Certified correlations of the spin-(1, 1, ½) Heisenberg trimerized chain

Each cell n ∈ ℤ has spins aₙ, bₙ and cₙ of lengths 1, 1 and ½ (ħ = 1), and

H = Σₙ [aₙ·bₙ + bₙ·cₙ + 0.5 cₙ·aₙ₊₁].

Bound the mean of O = (aₙ·bₙ)², averaged over n, in every ground state, and then other correlations.

Bounds, including those on probabilities, are rounded outwards (lower ones down, upper ones up). Widths and probabilities come from the printed bounds.

The spectrum of O runs from 1 to 4. A matrix-product state of bond dimension χ = 48 has energy at most U = −2.6967 per cell. A ground state of H is a trial state for H + tΣₙO, so if that operator's energy is at least L(t), then t⟨O⟩ ≥ L(t) − U.

For t = 0.25, that operator is the sum of the translates of

K = a₁·b₁ + b₁·c₁ + 0.5 c₁·a₂ + 0.25 (a₁·b₁)².

The sectors of K begin at −2.049 for total spin ½, −1.896 for 3/2, −0.601 for 5/2 and 2 for 7/2. The lowest is a root of 8λ³ + 18λ² − 5λ − 17. So ⟨O⟩ ≥ (−2.049 + 2.6967)/0.25 ≥ 2.590.

For t = −0.5, take

K = 0.5 a₁·b₁ + 0.5 a₂·b₂ + b₁·c₁ + 0.5 c₁·a₂ − 0.4 (a₁·b₁)² − 0.1 (a₂·b₂)².

The lowest sectors of K begin at −4.453 for total spin ½, −3.526 for 3/2 and −2.373 for 5/2. So ⟨O⟩ ≤ (−4.453 + 2.6967)/(−0.5) ≤ 3.513.

Averaged over translations, any state's density matrix on the consecutive sites a₁, b₁, c₁, a₂, b₂, c₂, a₃, b₃ (written a₁…b₃) has equal marginals on its first and last five spins. Minimizing the energy over all such matrices, at round values of t picked with hindsight from the optimization below, gives:

t | L(t) | ⟨O⟩
−0.5 | −4.430 | ≤ 3.467
−0.2 | −3.3781 | ≤ 3.407
−0.1 | −3.0461 | ≤ 3.494
0.1 | −2.4239 | ≥ 2.728
0.2 | −2.1400 | ≥ 2.783
0.5 | −1.478 | ≥ 2.437

With t optimized for each side, and shown rounded, the interval closes as follows. Each row rests on separate certificates, which are not printed. Widths are fractions of the operator's spectral range.

best cluster tried of each length, by L(0) | L(0) | best t (lower, upper) | ⟨O⟩ | width | time
a₁…a₂ | −2.840 | 0.3145, −1.0 | 2.619 to 3.921 | 43% | 0.3 s
a₁…b₂ | −2.766 | 0.2809, −0.3915 | 2.659 to 3.504 | 28% | 0.2 s
a₁…c₂ | −2.766 | 0.2809, −0.3914 | 2.659 to 3.504 | 28% | 0.2 s
a₁…a₃ | −2.730 | 0.1835, −0.24 | 2.776 to 3.415 | 21% | 0.5 s
a₁…b₃ | −2.728 | 0.175, −0.228 | 2.787 to 3.405 | 21% | 3 s

Without any U, a₁…b₃ allows 1 to 4; with U = −1.74999 (χ = 1), 1.025 to 4; with U = −2.564 (χ = 2), 2.304 to 3.713; with U = −2.679 (χ = 4), 2.696 to 3.472.

The same method bounds other means. The last two columns, from the density matrix that gives L(0) and from the trial state, are uncertified.

operator | spectral range | proved on a₁…b₃ | width | at L(0) | trial state
aₙ·bₙ | 3 | −1.802 to −1.589 | 7.1% | −1.704 | −1.682
bₙ·cₙ | 1.5 | −0.863 to −0.609 | 17% | −0.746 | −0.763
cₙ·aₙ₊₁ | 1.5 | −0.693 to −0.399 | 20% | −0.556 | −0.503
(aₙ·bₙ)² | 3 | 2.787 to 3.405 | 21% | 3.116 | 3.055
aₙ·cₙ | 1.5 | 0.391 to 0.5 | 7.3% | 0.468 | 0.467
bₙ·aₙ₊₁ | 3 | 0.312 to 0.751 | 15% | 0.548 | 0.496
cₙ·bₙ₊₁ | 1.5 | 0.220 to 0.447 | 15% | 0.353 | 0.314
aₙ·aₙ₊₁ | 3 | −0.895 to −0.365 | 18% | −0.645 | −0.560
bₙ·bₙ₊₁ | 3 | −0.728 to −0.164 | 19% | −0.446 | −0.377

These averages over n have consequences. The spins aₙ and bₙ are entangled for at least some n, as −1.589 < −1, the limit for separable states. The spins bₙ and cₙ are entangled for at least some n, as −0.609 < −0.5. The spins cₙ and aₙ₊₁ add up to ½ with mean probability 59.9 to 79.6%.